An expectation value from energy bounds for a quartic potential in three dimensions

(a) A particle in three dimensions has H = −∇² + V with V = r⁴ + r³/4 + 2r (ħ²/2m = 1). E₀ is its lowest energy. Enclose ⟨r⟩₀, the average in the eigenstate of energy E₀.
(b) As in (a), with V = 2r⁴ + r³/4 + 2r.
(c) As in (a), with V = 4r⁴ + r³/4 + 2r.

Bounds are rounded outwards (lower ones down, upper ones up). Gaps and percentages come from the rounded numbers as printed.

(a) The ground state has no node, so work among radial states. Here ∇²ψ = ψ″ + 2ψ′/r, with weight r².

If H + λO ≥ e, then E₀ + λ⟨O⟩₀ ≥ e. With an upper bound on E₀, each sign of λ bounds ⟨O⟩₀ from one side. Here O = r. The state ψ = e^(−a²r²/2) has ⟨rⁿ⁺²⟩/⟨rⁿ⟩ = (n + 3)/(2a²) and ⟨r⟩ = 2/(√π·a), and kinetic energy 3a²/2. So ⟨H⟩ = 3a²/2 + 15/(4a⁴) + 1/(√π·a³) + 4/(√π·a), which has a minimum near a = 1.41, and a = 7/5 gives E₀ ≤ 147/50 + 9375/9604 + 125/(343√π) + 20/(7√π) < 5.734. That decimal is used below.

For real W(r), integrating ‖ψ′ + Wψ‖² by parts gives H = A†A + U, with A = d/dr + W and U = V + div W − W², where div W = W′ + 2W/r (it is enough to treat ψ that vanish near r = 0). As A†A ≥ 0, H ≥ inf U, and a number lies under U if the difference can be written with no negative term.

With λ = 3, V becomes r⁴ + r³/4 + 5r. For W = 7r²/30 + 9r/5 + 13/60,
  div W = 14r/15 + 27/5 + 13/(30r) and W² = 49r⁴/900 + 21r³/25 + 3007r²/900 + 39r/50 + 169/3600
  U = 851r⁴/900 − 59r³/100 − 3007r²/900 + 773r/150 + 19271/3600 + 13/(30r)
  r(U − 119/15) = 851r⁵/900 − 59r⁴/100 − 3007r³/900 + 773r²/150 − 9289r/3600 + 13/30 = (r − 1)²[(851/900)r(r − 1/2)² + (351/160)(r − 4/9)² + 107r²/2400] + r⁴/120 + r³/80 ≥ 0
so H + 3O ≥ 119/15 > 7.933. Hence ⟨O⟩₀ ≥ (119/15 − 5.734)/3 = 3299/4500 > 0.733.

With λ = −3, V becomes r⁴ + r³/4 − r. For W = 39r²/50 + 31r/50 + 13/100,
  div W = 78r/25 + 93/50 + 13/(50r) and W² = 1521r⁴/2500 + 1209r³/1250 + 367r²/625 + 403r/2500 + 169/10000
  U = 979r⁴/2500 − 1793r³/2500 − 367r²/625 + 4897r/2500 + 18431/10000 + 13/(50r)
  r(U − 25/8) = 979r⁵/2500 − 1793r⁴/2500 − 367r³/625 + 4897r²/2500 − 12819r/10000 + 13/50 = (r − 1/2)²[(r − 5/4)²(979r/2500 + 3267/5000) + 437r/40000 + 137/16000] + 11r/40000 + 21/8000 ≥ 0
so H − 3O ≥ 25/8 = 3.125. Hence ⟨O⟩₀ ≤ (25/8 − 5.734)/(−3) = 2609/3000 < 0.870.

So 0.733 ≤ ⟨r⟩₀ ≤ 0.870, a gap of 42% of the observable's standard deviation (0.329). Numerically (uncertified) ⟨r⟩₀ ≈ 0.8084. On the same scale the lower bound misses it by 23%, and the upper by 19%.

(b) The state ψ = e^(−a²r²/2) has ⟨rⁿ⁺²⟩/⟨rⁿ⟩ = (n + 3)/(2a²) and ⟨r⟩ = 2/(√π·a), and kinetic energy 3a²/2. So ⟨H⟩ = 3a²/2 + 15/(2a⁴) + 1/(√π·a³) + 4/(√π·a), which has a minimum near a = 1.55, and a = 3/2 gives E₀ ≤ 27/8 + 40/27 + 8/(27√π) + 8/(3√π) < 6.529. That decimal is used below.

With λ = 3, V becomes 2r⁴ + r³/4 + 5r. For W = r²/2 + 23r/12 + 5/24,
  div W = 2r + 23/4 + 5/(12r) and W² = r⁴/4 + 23r³/12 + 559r²/144 + 115r/144 + 25/576
  U = 7r⁴/4 − 5r³/3 − 559r²/144 + 893r/144 + 3287/576 + 5/(12r)
  r(U − 409/48) = 7r⁵/4 − 5r⁴/3 − 559r³/144 + 893r²/144 − 1621r/576 + 5/12 = (r − 1)²[(7/4)r(r − 1/3)² + 3(r − 311/864)² + 4043/248832] + (25/768)(r − 3/5)² ≥ 0
so H + 3O ≥ 409/48 > 8.520. Hence ⟨O⟩₀ ≥ (409/48 − 6.529)/3 = 11951/18000 > 0.663.

With λ = −3, V becomes 2r⁴ + r³/4 − r. For W = 7r²/10 + 13r/10,
  div W = 14r/5 + 39/10 and W² = 49r⁴/100 + 91r³/50 + 169r²/100
  U = 151r⁴/100 − 157r³/100 − 169r²/100 + 9r/5 + 39/10
  U − 39/10 = 151r⁴/100 − 157r³/100 − 169r²/100 + 9r/5 = r(r − 1)²(151r/100 + 1) + (9/20)r(r − 4/3)² ≥ 0
so H − 3O ≥ 39/10 = 3.9. Hence ⟨O⟩₀ ≤ (39/10 − 6.529)/(−3) = 2629/3000 < 0.877.

So 0.663 ≤ ⟨r⟩₀ ≤ 0.877, a gap of 72% of the observable's standard deviation (0.299). Numerically (uncertified) ⟨r⟩₀ ≈ 0.7403. On the same scale the lower bound misses it by 26%, and the upper by 46%.

(c) The state ψ = e^(−a²r²/2) has ⟨rⁿ⁺²⟩/⟨rⁿ⟩ = (n + 3)/(2a²) and ⟨r⟩ = 2/(√π·a), and kinetic energy 3a²/2. So ⟨H⟩ = 3a²/2 + 15/a⁴ + 1/(√π·a³) + 4/(√π·a), which has a minimum near a = 1.71, and a = 5/3 gives E₀ ≤ 25/6 + 243/125 + 27/(125√π) + 12/(5√π) < 7.587. That decimal is used below.

With λ = 4, V becomes 4r⁴ + r³/4 + 6r. For W = 4r²/5 + 11r/5 + 7/30,
  div W = 16r/5 + 33/5 + 7/(15r) and W² = 16r⁴/25 + 88r³/25 + 391r²/75 + 77r/75 + 49/900
  U = 84r⁴/25 − 327r³/100 − 391r²/75 + 613r/75 + 5891/900 + 7/(15r)
  r(U − 10) = 84r⁵/25 − 327r⁴/100 − 391r³/75 + 613r²/75 − 3109r/900 + 7/15 = (r − 1/3)²[(84/25)r(r − 1)² + (569/100)(r − 1445/1707)² + 83/491616] + (121/4320)(r − 23/33)² ≥ 0
so H + 4O ≥ 10. Hence ⟨O⟩₀ ≥ (10 − 7.587)/4 = 2413/4000 > 0.603.

With λ = −4, V becomes 4r⁴ + r³/4 − 2r. For W = r² + 3r/2,
  div W = 4r + 9/2 and W² = r⁴ + 3r³ + 9r²/4
  U = 3r⁴ − 11r³/4 − 9r²/4 + 2r + 9/2
  U − 71/16 = 3r⁴ − 11r³/4 − 9r²/4 + 2r + 1/16 = r(r − 9/10)²(3r + 53/20) + (9/100)(r − 5/6)² + 7r/2000 ≥ 0
so H − 4O ≥ 71/16 > 4.437. Hence ⟨O⟩₀ ≤ (71/16 − 7.587)/(−4) = 6299/8000 < 0.788.

So 0.603 ≤ ⟨r⟩₀ ≤ 0.788, a gap of 69% of the observable's standard deviation (0.270). Numerically (uncertified) ⟨r⟩₀ ≈ 0.6722. On the same scale the lower bound misses it by 26%, and the upper by 43%.